He₂³⁺ at a bond length of 0.4 in a spheroidal cavity and in an electric field: a moment bootstrap for the energy, and which identities to add

An electron moves around two fixed nuclei on the z axis: A, of charge 2, at z = −0.2, and B, of charge 2, at z = 0.2. Its distances are a from A and b from B. An electric field of −5 is parallel to z. A hard wall confines it to a + b ≤ 1.6. E is the ground-state energy. In atomic units, without the constant Coulomb energy between A and B,
  H = −∇²/2 + V, with V = −2/a − 2/b − 5z.
A large variational calculation gives E ≈ −4.48349 (computed). The task is to prove a lower bound without a basis set.

The configurations are |a − b| ≤ 0.4 ≤ a + b ≤ 1.6. Let c = (a² + b² − 0.16)/(2ab), the cosine of the angle between the directions to A and B. Also z = (a² − b²)/0.8. The lowest state is unique and has no nodes, so it is a function of a and b. With Δ = ∇²,
  |∇a|² = 1, |∇b|² = 1, ∇a·∇b = c, Δa = 2/a, Δb = 2/b.

Let ψ be the lowest state, ⟨X⟩ the mean of X with weight |ψ|², and g = ∇ ln ψ. For any function f, ⟨f(H − E)⟩ = 0, which after integrating by parts reads
  ⟨f|g|²/2 + f(V − E) − Δf/4⟩ = 0.
For any vector field Y, integrating by parts gives
  ⟨Y·g + div Y/2⟩ = 0,
where div(h∇v) = ∇h·∇v + hΔv. Here Y and ∇f must stay bounded near the charges, have no jumps, and grow at most like a power, so that no boundary term is left. The bootstrap keeps a few of these identities, forgets that they come from a wave function, and allows any probability distribution of the configuration and of g that satisfies them. The bound is the lowest energy of any allowed distribution. An identity that this distribution already satisfies can't improve it alone. One that it violates may not either, if other distributions tie with it. To prove a bound, add the identities with multipliers, so that f and Y become sums. Completing the square in g gives
  ⟨f(V − E) − Δf/4 + div Y/2 − |Y|²/(2f)⟩ ≤ 0, provided that f ≥ 0.
So if the function in these brackets is nowhere negative with E₀ in place of E, then (E − E₀)⟨f⟩ ≥ 0, and E ≥ E₀. “Proved” means that this was verified rigorously for all configurations by Bernstein subdivision. Proved bounds are rounded down, and the gaps and their percentages come from the bounds and E as printed. Limits are for ε → 0⁺, and a vanishing probability can still add to a mean that is large there. The distributions are rounded, so they meet even the kept identities only to within about 3% of their terms.

Each round scans a list of 28 simple identities for single additions, taking each f with its matching Y. It also looks for groups, by adding all the identities up to some degree and, if they gain, dropping the least useful in turn. It sets aside additions that gain too little, are numerically doubtful, or would bring more than 6 new identities or 17 in all. Of the rest it keeps the one with the largest estimate of ln(old gap/new gap)/(n + 1), even if another has a better bound. Here n is the number of identities added, and the gap is to the computed E. Any other additions shown are picked afterwards, and only if their bounds are worse and don't nearly tie. The tests on the distributions also come afterwards, and play no part in the choice.

Start with (1), (2) and (3):
  (1) f = 1: ⟨|g|²⟩/2 − 2⟨1/a⟩ − 2⟨1/b⟩ − 5⟨z⟩ − E = 0.
  (2) Y = ∇a: ⟨∇a·g⟩ + ⟨1/a⟩ = 0.
  (3) Y = ∇b: ⟨∇b·g⟩ + ⟨1/b⟩ = 0.
With f = 1 and Y = 2∇a + 2∇b, E ≥ −12 is proved, which leaves a gap of 7.5 to the computed E.
The allowed distribution with the lowest energy is about this one (computed), which no wave function has:
  probability 1 at a = 1, b = 0.6 (at the wall, on the axis, on the side of B), with g = −2∇a − 2∇b
  probability 3ε at a = ε, b = 0.4 + ε (at A), with g = −2∇a − 2∇b
  probability 2.3ε at a = 0.4 + ε, b = ε (at B), with g = −2∇a − 2∇b

Round 1. Some of the candidate identities, tested on this distribution with E = −12:
  (4) Y = a∇a: ⟨a∇a·g⟩ + 3/2 = 0.
    Here the left side is −4.00 + 1.50 ≈ −2.50.
  (5) Y = a∇b: ⟨a∇b·g⟩ + ⟨a/b⟩ + ⟨c⟩/2 = 0.
    Here the left side is −4.00 + 2.59 + 0.50 ≈ −0.91.
  (6) Y = b∇a: ⟨b∇a·g⟩ + ⟨b/a⟩ + ⟨c⟩/2 = 0.
    Here the left side is −2.40 + 1.80 + 0.50 ≈ −0.10.
Adding identities to those kept so far would give (computed):
  (4) and (5): E ≥ −7.7
  (5): E ≥ −11.1
  (6): E ≥ −11.9
  (4): E ≥ −8.9
Keep (4) and (5). With f = 1 and Y = (2.3 − 4a)∇a + (1.2 + 3a)∇b, E ≥ −7.8 is proved, which leaves a gap of 3.3.

Round 2. Some of the candidate identities:
  (7) Y = b∇b: ⟨b∇b·g⟩ + 3/2 = 0.
  (8) Y = a²∇a: ⟨a²∇a·g⟩ + 2⟨a⟩ = 0.
  (9) Y = b²∇b: ⟨b²∇b·g⟩ + 2⟨b⟩ = 0.
  (10) Y = ab²∇b: ⟨ab²∇b·g⟩ + 2⟨ab⟩ + ⟨b²c⟩/2 = 0.
Adding identities to those kept so far would give (computed):
  (7): E ≥ −7.4
  (6): E ≥ −7.5
  (8): no gain (meaning under about 1% of what is left to gain)
  (9): E ≥ −7.1
  (10): E ≥ −6.9
Keep (10). With f = 1 and Y = (2.16 − 3a)∇a + (1.47 + 1.5a + 4ab²)∇b, E ≥ −7 is proved, which leaves a gap of 2.5.
One more round was tried, but did not end in a better proved bound.

With 6 identities, the gap is 33% of the first one.